Spin-3/2 Ising model on the hexagonal lattice of chains, with J₁, J₂, h and D

The infinite hexagonal lattice of chains consists of the integer points (x, y, z), with metric R² = 3x² + 3xy + 3y² + 2z². Each site has a doubled spin S = ±1 or ±3, and H = Σ J SᵢSⱼ + Σ D Sᵢ² − Σ h Sᵢ, counting each pair once, with couplings labelled by symmetry class.

class | R² | example | pairs per site
1 | 2 | (0,0,0) to (0,0,1) | 1
2 | 3 | (0,0,0) to (1,0,0) | 3

Bound the ground-state energy per site, E₀, for (J₁, J₂, h, D) = (4, 2, 53, 4), (−3, 2, 1, 4), (3, 3, 16, 5) and (3, 1, 15, 3).

With spatial averages M = ⟨S⟩, Q = ⟨S²⟩ and C = ⟨SᵢSⱼ⟩, the energy per site is E = J₁C₁ + 3J₂C₂ − hM + DQ. An inequality that holds in every state of a small cluster can be averaged over all the cluster's symmetry images. That makes it a linear constraint on these moments in any configuration, periodic or not. Below, a, b, c, … are the values on a cluster's sites, in order, and brackets give the classes of their pairs. Each step adds a constraint that the last optimum violates, and minimizes E again. The steps were picked from a wider search, with the final certificate known.

For (4, 2, 53, 4), E = −53M + 4Q + 4C₁ + 6C₂. Term by term, E ≥ −245 at the moments (M, Q, C₁, C₂) = (3, 1, −9, −9).
On the site a (0,0,0), ⟨(a−2)²⟩ = 4 − 4M + Q ≥ 1, as the sum is odd, so L₁ = 3 − 4M + Q ≥ 0. It was −8 at the last optimum; now linear programming gives E ≥ −213 at (3, 9, −9, −9).
On (0,0,0), (1,0,0) [in class 2], (a+b−3)² ≥ 1 gives L₂ = 4 − 6M + Q + C₂ ≥ 0. It was −14; now E ≥ −129 at (3, 9, −9, 5).
On (0,0,0), (0,0,1) [in class 1], (a+b−3)² ≥ 1 gives L₃ = 4 − 6M + Q + C₁ ≥ 0. It was −14; now E ≥ −268/3 at (2/3, 9, −9, −9).
On the sites of L₂, (a+b−1)² ≥ 1 gives L₄ = −2M + Q + C₂ ≥ 0. It was −4/3; now E ≥ −87 at (1, 9, −7, −7).
On the sites of L₃, −3a − 3b + ab ≥ −9 in all 4² states, so L₅ = 9 − 6M + C₁ ≥ 0. It was −4; now E ≥ −71 at (1, 9, −3, −7).
On the equilateral triangle a (0,0,0), b (1,0,0), c (0,1,0) [all pairs in class 2], (a+b+c−4)² ≥ 1 gives L₆ = 5 − 8M + Q + 2C₂ ≥ 0. It was −8; now E ≥ −57 at (3, 9, 9, 5).
On the sites of L₆, (a+b+c−6)² ≥ 1 gives L₇ = 35 − 36M + 3Q + 6C₂ ≥ 0. It was −16; now E ≥ −163/3 at (5/3, 5, 1, 5/3).
The certificate is E + 163/3 = L₃ + 3L₅ + (7/4)L₆ + (5/12)L₇, in which no term is negative. From above, a search of periodic cells suggests S = −1 where 2x − 2y + 3z ≡ 0 mod 6; S = +1 for 1, 5; otherwise S = +3 (6-site cell). Per cell SᵢSⱼ sums to 6 over 6 and 30 over 18 pairs, which matches the optimum, so E₀ = −163/3.
Relative to the ordering energy (a uniformly random configuration’s energy minus this one’s), 20 + 163/3 = 223/3, the gap went 257%, 213%, 100.4%, 47%, 44%, 22%, 3.6%, 0, and dropping one constraint reopens it to 1.8% (L₃), 16% (L₅), 7.8% (L₆) or 3.6% (L₇). For general couplings the multipliers are (2D − 3J₂)/2 on L₃, (2J₁ + 3J₂ − 2D)/2 on L₅, (6J₁ + 18J₂ − h)/4 on L₆ and (h − 6J₁ − 12J₂)/12 on L₇. Varying h alone, the proof holds for 48 ≤ h ≤ 60.

For (−3, 2, 1, 4), E = −M + 4Q − 3C₁ + 6C₂. With L₁ to L₇, E ≥ −66 at (−3, 3, 9, −9).
On the sites of L₃, (a−b+1)² ≥ 1 gives L₈ = Q − C₁ ≥ 0. It was −6; now E ≥ −48 at (−3, 3, 3, −9).
On the sites of L₂, (a+b+1)² ≥ 1 gives L₉ = 2M + Q + C₂ ≥ 0. It was −12; now E ≥ −122/3 at (−1/3, 9, 9, −25/3).
On the sites of L₆, (a+b+c)² ≥ 1 gives L₁₀ = −1 + 3Q + 6C₂ ≥ 0. It was −24; now E ≥ −53/3 at (2/3, 9, 9, −13/3).
On the sites of L₆, (a+b+c−2)² ≥ 1 gives L₁₁ = 1 − 4M + Q + 2C₂ ≥ 0. It was −4/3; now E ≥ −52/3 at (1/3, 9, 9, −13/3).
On the sites of L₆, ab + ac + bc ≥ −9 in all 4³ states, so L₁₂ = 3 + C₂ ≥ 0. It was −4/3; now E ≥ −12 at (1/3, 19/3, 19/3, −3).
The certificate is E + 12 = 3L₈ + (1/4)L₁₀ + (1/4)L₁₁ + 4L₁₂. Take S = −3 where x − y ≡ 0 mod 3; S = +3 for 1; otherwise S = +1 (3-site cell). Per cell SᵢSⱼ sums to 19 over 3 and −27 over 9 pairs, which matches the optimum, so E₀ = −12.
Relative to the ordering energy, 20 + 12 = 32, the gap went 169%, 113%, 90%, 18%, 17%, 0, and dropping one constraint reopens it to 42% (L₈), 6.3% (L₁₀), 1.0% (L₁₁) or 17% (L₁₂). The simpler choice of S = −3 where y + z ≡ 0 mod 2; otherwise S = +3 (2-site cell) has moments (0, 9, −9, −3), so the certificate's nonzero terms are L₈ = 18, L₁₀ = 8 and L₁₁ = 4, and it lies 3·18 + (1/4)·8 + (1/4)·4 = 57 above the lower bound.

For (3, 3, 16, 5), E = −16M + 5Q + 3C₁ + 9C₂. With L₁ to L₁₂, E ≥ −23 at (0, 5, −9, −7/3).
On the sites of L₃, (a+b−1)² ≥ 1 gives L₁₃ = −2M + Q + C₁ ≥ 0. It was −4; now E ≥ −18 at (1/2, 7, −6, −3).
On the tetrahedron a (0,0,0), b (1,0,0), c (0,1,0), d (0,0,1), add these lines, whose means follow the arrows:
  −4(b + c) − 8d − 12a → −28M
  3a² + b² + c² + d² → 6Q
  4ad → 4C₁
  4(ab + ac + bc) → 12C₂
Over 4⁴ states the least sum is −30, so L₁₄ = 15 − 14M + 3Q + 2C₁ + 6C₂ ≥ 0. It was −1; now E ≥ −53/3 at (1/3, 19/3, −17/3, −3).
The certificate is E + 53/3 = (5/3)L₁₁ + (11/3)L₁₂ + (7/3)L₁₃ + (1/3)L₁₄. Take S = −3 where 2x − 2y + 3z ≡ 0, 1 mod 6; S = +3 for 3, 4; otherwise S = +1 (6-site cell). Per cell SᵢSⱼ sums to −34 over 6 and −54 over 18 pairs, which matches the optimum, so E₀ = −53/3.
Relative to the ordering energy, 25 + 53/3 = 128/3, the gap went 13%, 0.78%, 0, and dropping one constraint reopens it to 2.8% (L₁₂), 8.1% (L₁₃) or 0.78% (L₁₄). Dropping just L₁₁ costs nothing. For general couplings the multipliers are (10D − 8J₁ − h)/6 on L₁₁, (2J₁ + 9J₂ − 2h + 2D)/3 on L₁₂, (J₁ − h + 4D)/3 on L₁₃ and (2J₁ + h − 4D)/6 on L₁₄. Varying h alone, the proof holds for 14 ≤ h ≤ 43/2.

For (3, 1, 15, 3), E = −15M + 3Q + 3C₁ + 3C₂. With L₁ to L₁₄, E ≥ −66/5 at (3/5, 33/5, −27/5, −13/5).
On a cluster of 5 sites, optimized weights (not listed), checked on all 4⁵ states, give L₁₅ = 87 − 94M + 18Q + 16C₁ + 25C₂ ≥ 0. It was −2; now E ≥ −13 at (2/3, 19/3, −5, −7/3).
The certificate is E + 13 = (9/20)L₅ + (1/4)L₁₁ + (19/20)L₁₃ + (1/10)L₁₅. Take S = −3 where 2x − 2y + 3z ≡ 0 mod 6; S = −1 for 1, 5; otherwise S = +3 (6-site cell). Per cell SᵢSⱼ sums to −30 over 6 and −42 over 18 pairs, which matches the optimum, so E₀ = −13.
Relative to the ordering energy, 15 + 13 = 28, the gap went 0.71%, 0, and dropping one constraint reopens it to 4.1% (L₅), 0.45% (L₁₁), 13% (L₁₃) or 0.71% (L₁₅). As Q = 19/3 + (2/5)L₅ + (5/3)L₁₁ + (26/15)L₁₃ − (2/15)L₁₅, any configuration within ε of E₀ has 19/3 − (4/3)ε ≤ Q ≤ 19/3 + (20/3)ε.

The searches whose results were kept took 0.6 s.